Ground-state energy of soft matter in 3 dimensions with the flat-topped repulsion exp(−(r/1.65)³)

Identical classical particles lie in 3 dimensions at mean density 1, with the pair energy v(r) = exp(−(r/1.65)³). They may coincide. Bound e₀, the infimum of the energy per particle e over all periodic configurations, with any cell and any number of particles in it.

Bounds are rounded outwards (lower ones down, upper ones up). Unless stated otherwise, gaps come from the printed bounds.

Poisson summation gives, for any smooth and rapidly falling radial h,
e = [ĥ(0) − h(0)]/2 + ½ Σ n (v − h)(r) + ½ Σ m ĥ(k),
where n is the mean number of partners at distance r, m ≥ 0 is the Bragg intensity at |k| > 0 (1 for each reciprocal vector of a lattice), and transforms use exp(−2πik·x). The first term is Cohn and Kumar's bound if h ≤ v and ĥ ≥ 0. Numerically v̂(0) = 18.8166, and v̂ dips to −0.30 at k = 0.52, so h = v isn't allowed. The bcc crystal has its first Bragg shell at 1.122, and putting that at the dip would take (1.122/0.52)³ = 10 particles per site.

The best trial crystal from a wider scan, and four of its rivals, with each pair on a site costing v(0) = 1. Both v and e use the unrounded r, and e covers all shells, with the tail bounded.
crystal | per site | first three r (n) on other sites | v(r) | e, at most
bcc | 10 | 2.351 (80), 2.714 (60), 3.839 (120) | 0.0555, 0.0117, 3.40×10⁻⁶ | 7.069
fcc | 11 | 2.496 (132), 3.53 (66), 4.324 (264) | 0.0313, 5.57×10⁻⁵, 1.5×10⁻⁸ | 7.070
ideal hcp | 11 | 2.496 (132), 3.53 (66), 4.076 (22) | 0.0313, 5.57×10⁻⁵, 2.82×10⁻⁷ | 7.070
bcc | 11 | 2.427 (88), 2.802 (66), 3.963 (132) | 0.0415, 0.00747, 9.64×10⁻⁷ | 7.075
fcc | 10 | 2.418 (120), 3.42 (60), 4.189 (240) | 0.0429, 0.000136, 7.9×10⁻⁸ | 7.080
Thick alternating slabs of two crystals do better: fcc with 11 per site (volume 0.98 per particle, e ≤ 7.219) and bcc with 10 per site (volume 1.01 per particle, e ≤ 6.991). The lever rule gives them 1/3 and 2/3 of the particles, so e₀ ≤ 7.067.

A certificate of degree 3. With x = 0.2πr² and y = πk²/0.2, the transform takes x, x², x³ times e⁻ˣ to 1.5 − y, 3.75 − 5y + y², 13.125 − 26.25y + 10.5y² − y³ times 0.2^(−3/2) e⁻ʸ. So
h = (0.9994 + 0.196x + 0.1288x² − 0.03624x³) e⁻ˣ has
ĥ = 0.2^(−3/2) (1.30075 + 0.1113y − 0.25172y² + 0.03624y³) e⁻ʸ.
Interval arithmetic proves h ≤ v and ĥ ≥ 0. It's nearly tight at r = 0 (v = 1.000, h = 0.9994), r = 2.53 (v = 0.02719, h = 0.02712) and k = 0.53 (ĥ = 0.00058). With ĥ(0) = 14.543 it gives e₀ ≥ 6.77.

Higher degrees, verified in the same way, with the best of five widths. Gaps are relative to the correlation energy, 2.341, by which the upper bound undercuts the 9.408 of uncorrelated particles. The shells (uncertified) are the first with a weight over 0.001 in the relaxed optimum, the cheapest n, m ≥ 0 that obey Poisson's formula to that degree. No configuration need have them.
degree | x/πr² | r (n) | k (m) | lower bound | gap | seconds (for that width)
3 | 0.2 | 0 (9.44), 2.53 (153) | 0.53 (14.7) | 6.783 | 12% | 0.04
7 | 0.2 | 0 (9.6), 2.513 (143), 4.215 (357) | 0.521 (13.5), 0.874 (33.8) | 6.902 | 7.0% | 0.05
15 | 0.2 | 0 (9.62), 2.51 (142), 4.116 (268) | 0.52 (13.4), 0.852 (25.2) | 6.914 | 6.5% | 0.07
27 | 0.3 | 0 (9.62), 2.511 (142), 4.112 (264) | 0.52 (13.4), 0.851 (24.9) | 6.914 | 6.5% | 0.1
Degree 41 gave no better verified bound. So 6.914 ≤ e₀ ≤ 7.067.

The gap, from unrounded values, shell by shell in the best trial state (within a slab, m is multiplied by its density):
crystal, per site | shell | n or m | share of gap
fcc, 11 | r = 0 | 10 | under 0.1%
fcc, 11 | r = 2.48 | 132 | 0.7%
fcc, 11 | k = 0.494 | 8.16 | 9.9%
fcc, 11 | k = 0.57 | 6.12 | 11.4%
bcc, 10 | r = 0 | 9 | under 0.1%
bcc, 10 | r = 2.359 | 80 | 27.3%
bcc, 10 | k = 0.519 | 11.9 | under 0.1%
bcc, 10 | k = 0.734 | 5.94 | 13.6%
The density difference between the slabs, which is intensity near k = 0, supplies 1.0%. Farther shells supply 36.1%.

The last h also proves e₀ ≥ 7.414ρ − 0.5 at every density ρ. If no two particles are closer than r₀, h ≤ v is only needed beyond it, and degree 41 gives e ≥ 6.937 for r₀ = 0.1, e ≥ 7.005 for r₀ = 0.2 and e ≥ 7.278 for r₀ = 0.3. So no configuration that keeps all particles 0.3 apart can reach e₀.